A band-filling lower bound for the Hubbard model on the square lattice of coupled ladders at n = 2/3

Spin-½ electrons move on an infinite two-dimensional lattice with sites A and B in each cell. Each cell's bonds, with the far end's cell offset in brackets, are of three types:
  α (in ladders): A–B, with t = 1
  β (in ladders): A–A(0,1), B–B(0,1), with t = 1
  γ (between ladders): B–A(1,0), with t = 0.5
Each site has four bonds.

  H = −Σ_bonds t T_ij + Σ_sites U d_i,

with T_ij = Σ_σ (c†_iσ c_jσ + h.c.), n_i = n_i↑ + n_i↓ and d_i = n_i↑ n_i↓. Here U = 6. There are n = 2/3 electrons per site, or 4/3 per cell, and e is the ground-state energy per site. How well does Pauli's principle for the Hubbard operators bound e?

Bounds are rounded outwards (lower ones down, upper ones up). Gaps and percentages come from the printed numbers.

All sites are equivalent, so a ground state averaged over lattice symmetries and spin rotations has ⟨n_iσ⟩ = 1/3. Split c_σ into ξ_σ = c_σ(1 − n_−σ) and η_σ = c_σ n_−σ. Their mean anticommutators are 2/3 and 1/3, with no cross term. On a site Σ_σ η†η = 2d and ξ†η = 0, so for any μ and λ, H − μN is a quadratic form in (ξ, η). Each level ε of the hopping matrix gives it the block [[ε − μ, ε − λ], [ε − λ, ε − μ + 3]]. Since 0 ≤ A†A ≤ {A, A†} for any sum A of these operators, the matching block of occupations lies between 0 and diag(2/3, 1/3). Its least energy f is the sum of the negative eigenvalues of that diagonal matrix times the form's block. They solve E² − τE + D = 0, with τ the product's trace and D its determinant. With both spins,
  e ≥ (2/3)μ + 2 avg f(ε),
where avg is the mean over the levels.

At wave vector k the levels solve ε² + (4 cos k₂)ε + 0.75 − cos k₁ + 2 cos 2k₂ = 0. Let w sum the products of t over the walks of j steps from A to each site. By j:
    1: 1 on A(0,−1), B, A(0,1); 0.5 on B(−1,0). Σw² = 3.25.
    2: 3.25 on A; 2 on B(0,−1), B(0,1); 1 on B(−1,−1), B(−1,1), A(0,−2), A(0,2); 0.5 on A(−1,0), A(1,0). Σw² = 23.0625.
    3: 7.5 on B; 6.75 on A(0,−1), A(0,1); 4.125 on B(−1,0); 3 on B(0,−2), B(0,2); 1.5 on B(−1,−2), A(−1,−1), A(−1,1), B(−1,2), A(1,−1), A(1,1); 1 on A(0,−3), A(0,3); 0.5 on B(1,0); 0.25 on B(−2,0). Σw² ≈ 198.20.
    4: 23.0625 on A; 18 on B(0,−1), B(0,1); 11.5 on A(0,−2), A(0,2); 10.5 on B(−1,−1), B(−1,1); 7.25 on A(−1,0), A(1,0); 4 on B(0,−3), B(0,3); 3 on 4 sites; 2 on 4 sites; 1 on 4 sites; 0.25 on A(−2,0), A(2,0). Σw² ≈ 1858.1.
The moment M_j = avg ε^j is (−1)^j w at the start, and M_2j = Σw². So M_2 = 3.25, M_4 = 23.0625, M_6 ≈ 198.20 and M_8 ≈ 1858.1, and odd ones vanish. Numbers marked ≈ are rounded from exact fractions, which the later steps use.

A site's |t| add up to 3.5, so x = ε/3.5 lies in [−1, 1], and any polynomial p(x) ≤ f there gives a bound. It suffices that p ≤ 0, p ≤ τ and p² − τp + D ≥ 0, which exact root isolation confirms. The mean of x^j is M_j/3.5^j, shown rounded where it is long.
  μ = −0.1, λ = −1.2: τ = ε + 1.1, D = (8/45)ε − 113/450, p = −1.312x² + 1.192x − 0.271, and −1/15 + 2(−0.271 − 1.312 × 13/49) gives e ≥ −1.3049.
  μ = −0.2, λ = −1.2: τ = ε + 1.2, D = (2/9)ε − 8/45, p = 0.629x⁴ + 0.366x³ − 1.818x² + 0.964x − 0.142, and −2/15 + 2(−0.142 − 1.818 × 13/49 + 0.629 × 0.15369) gives e ≥ −1.1887.
  μ = −0.3, λ = −1.2: τ = ε + 1.3, D = (4/15)ε − 0.1, p = −0.796x⁶ − 0.606x⁵ + 1.662x⁴ + 1.119x³ − 2.135x² + 0.743x − 0.077, and −0.2 + 2(−0.077 − 2.135 × 13/49 + 1.662 × 0.15369 − 0.796 × 0.10782) gives e ≥ −1.1477.
For the last, with each entry rounded from its exact value:
ε | τ | D | roots | f | p
−3.5 | −2.200 | −1.033 | −2.598, 0.398 | −2.598 | −2.602
−2.625 | −1.325 | −0.800 | −1.776, 0.451 | −1.776 | −1.779
−1.75 | −0.450 | −0.567 | −1.011, 0.561 | −1.011 | −1.012
−0.875 | 0.425 | −0.333 | −0.403, 0.828 | −0.403 | −0.407
0 | 1.300 | −0.100 | −0.073, 1.373 | −0.073 | −0.077
0.875 | 2.175 | 0.133 | 0.063, 2.112 | 0 | −0.001
1.75 | 3.050 | 0.367 | 0.125, 2.925 | 0 | −0.027
2.625 | 3.925 | 0.600 | 0.159, 3.766 | 0 | −0.008
3.5 | 4.800 | 0.833 | 0.180, 4.620 | 0 | −0.090

Upper bounds come from trial states. Uncorrelated sites, filled at random so as to minimize just the on-site terms, have energy 0. A Hartree–Fock state in a tripled cell (local spins up to 0.34, hardly any net spin, densities that differ by up to 0.22 on equivalent sites) gives e ≤ −0.7839. Separate strips holding 7/8 of the bonds, in matrix-product states of bond dimension 120, give e ≤ −0.9054. A gap is the distance from a lower bound to −0.9054, relative to the energy 0.9054 gained over the uncorrelated sites.

Higher degrees use longer walks:
highest degree allowed | μ | λ | lower bound | gap | seconds
2 | −0.1 | −1.2 | −1.3049 | 44% | 0.2
4 | −0.2 | −1.2 | −1.1887 | 31% | 0.1
6 | −0.3 | −1.2 | −1.1477 | 27% | 0.1
8 | −0.34 | −1.22 | −1.1374 | 26% | 0.1
12 | −0.37 | −1.2 | −1.1346 | 25% | 0.2
16 | −0.37 | −1.19 | −1.1329 | 25% | 0.3
24 | −0.37 | −1.19 | −1.1310 | 25% | 0.6

Bounding the two parts of H separately gives −1.3601 for the free band (at degree 24) and 0 for the on-site term, a gap of 50%. The table's last row closes 50% of that. With λ = μ, so that no multiple of ξ†η = 0 is added to H − μ Σ c†c, degree 24 gives −1.2335 in place of −1.1310.

Anderson's bound instead spreads one cell of H − μN over equivalent terms of an operator h on the sites A00 B00 A01 B01 B02 A11, numbered from 1, and takes its lowest level over all particle numbers. Sites are named by position, so B10 is site B of cell (1,0). The best weights, at μ = 0.37, round to
  h = −0.2 T_12 − 0.8 T_34 − 0.24 T_13 − 0.9 T_24 − 0.86 T_45 − 0.5 T_46 + 0.94 d_1 + 1.74 d_2 + 1.03 d_3 + 6.64 d_4 + 1.35 d_5 + 0.3 d_6 − 0.02 n_1 − 0.35 n_2 − 0.16 n_3 − 0.31 n_4 + 0.02 n_5 + 0.08 n_6.
With 0, 1, 2, … electrons the lowest levels are about 0.00, −1.82, −2.88, −3.020, −3.032, −2.96, −2.73, −2.27, −1.41, −0.36, 0.94, 3.75, 10.52. The proved minimum gives e ≥ [−3.0317 + 0.37 × 4/3]/2 ≥ −1.2692.
Below, U varies, and new upper bounds are from mean-field states.
U | separate parts | degree 24 | cluster | upper bound
1.5 | −1.3601 | −1.2461 | −1.5226 | −1.1839
3 | −1.3601 | −1.1899 | −1.4134 | −1.0181
6 | −1.3601 | −1.1310 | −1.2692 | −0.9054
12 | −1.3601 | −1.0797 | −1.1295 | −0.6752
24 | −1.3601 | −1.0429 | −1.0279 | −0.6752
The cluster beats the degree-24 bound at U = 24.

Result: −1.1310 ≤ e ≤ −0.9054, a gap of 25%. The lower bound comes from band filling at degree 24, by a separate certificate that is not shown. The best mean-field energy found, −0.7839, is too high by 0.1215 to 0.3471.